Casimir inequalities for a spin-(½, 1, 5/2, ½, 5/2) Heisenberg branched chain with five sites and one pendant spin per cell

Each cell n ∈ ℤ has spins aₙ, bₙ, cₙ, dₙ and fₙ of lengths ½, 1, 5/2, ½ and 5/2 (ħ = 1), and

H = Σₙ [aₙ·bₙ + aₙ·cₙ + fₙ·aₙ₊₁ + bₙ·dₙ + cₙ·fₙ].

Bound the ground-state energy per cell, e, in exact rationals by adding angular momenta.

Bounds and percentage ranges are rounded outwards (lower ends down, upper ends up), but a fraction's decimal after ≈ is rounded to the nearest. The gap and percentages come from the printed bounds.

Averaged over n, let x = ⟨aₙ·bₙ⟩, y = ⟨aₙ·cₙ + fₙ·aₙ₊₁⟩/2, z = ⟨bₙ·dₙ⟩ and u = ⟨cₙ·fₙ⟩, so that e = x + 2y + z + u. A block here is two groups of spins, with one coupling inside each and one between them. The pairs in a group of total length A add up to [A(A + 1) − Σs(s + 1)]/2, and groups of lengths A ≥ B have a scalar product in [−B(A + 1), AB]. A block's lowest level, averaged over its images under the lattice's symmetries, is a linear inequality on the means, and a linear program combines these.

Single bonds give x ≥ −1, y ≥ −7/4, z ≥ −1 and u ≥ −35/4, so e ≥ −1 − 7/2 − 1 − 35/4 = −57/4 = −14.25.

Blocks of three spins:
- a₁·(b₁ + c₁) ≥ −½×(7/2 + 1), so x + y ≥ −9/4 (the last optimum had −11/4).
- f₁·(c₁ + a₂) ≥ −5/2×(3 + 1), so y + u ≥ −10 (was −21/2).
Then e = (x + y) + (y + u) + z ≥ −9/4 − 10 − 1 = −53/4 = −13.25. An optimal point is x = −1, y = −5/4, z = −1, u = −35/4. Such blocks of four, five or six gain nothing in x, y, z and u alone.

All two-group blocks of up to six among seven consecutive spins (ordered a₁, b₁, c₁, d₁, f₁, a₂, …), with 22 unknowns, stay at −53/4.

From above, take products of blocks in which two groups at full length are coupled to their least total spin. The projection theorem gives the moments, and a bond between blocks has their product. Periods of 1 and 2 cells were searched.
- Single spins, repeated every two cells: point a₁, d₁, f₁, b₂, c₂ up and b₁, c₁, a₂, d₂, f₂ down. Then x = −1/2, y = −5/4, z = −1/2 and u = −25/4, so e ≤ −39/4 = −9.75.
- Pairs, repeated every cell: couple b₁ with a₁ to total spin ½, pointing up, so that ⟨a₁·b₁⟩ = −1, ⟨bᶻ₁⟩ = 2/3 and ⟨aᶻ₁⟩ = −1/6; couple c₁ with f₁ to a singlet, so that ⟨c₁·f₁⟩ = −35/4; point d₁ down. Then x = −1, y = 0, z = −1/3 and u = −35/4, so e ≤ −121/12 ≈ −10.0833.
- Up to five spins, repeated every two cells: couple b₁ with d₁ to total spin ½, pointing down, so that ⟨b₁·d₁⟩ = −1, ⟨bᶻ₁⟩ = −2/3 and ⟨dᶻ₁⟩ = 1/6; likewise b₂ with d₂, pointing up; couple c₁ + a₂ (spin 3) with f₁ to total spin ½, pointing down, so that ⟨c₁·f₁⟩ = −25/3, ⟨f₁·a₂⟩ = −5/3, ⟨cᶻ₁⟩ = −10/9, ⟨aᶻ₂⟩ = −2/9 and ⟨fᶻ₁⟩ = 5/6; likewise c₂ + a₃ with f₂, pointing up. Then x = −4/27, y = (−2×5/3 − 2×20/81)/4 = −155/162, z = −1 and u = −25/3, so e ≤ −923/81 ≈ −11.3951.

Numerically, locally translation-invariant density matrices on 7 spins certify e ≥ −12.523 (3 s for the best cluster tried), and a matrix-product state of bond dimension 32 certifies e ≤ −12.343 (3 s). The gap between the rational bounds −53/4 and −923/81 is 1.855, about 15% of |e| ≈ 12.343. By the numerical bounds, the rational lower bound's own error is 39 to 49% of that gap.

The matrix-product state has x = −0.539, y = −1.259, z = −0.983 and u = −8.304 (uncertified). Its excess over −53/4 is the sum of each inequality's slack times its multiplier:

inequality | slack | multiplier | product
x + y ≥ −9/4 | 0.452 | 1 | 0.452
y + u ≥ −10 | 0.437 | 1 | 0.437
z ≥ −1 | 0.017 | 1 | 0.017

These products, from the rounded means, add up to 0.906.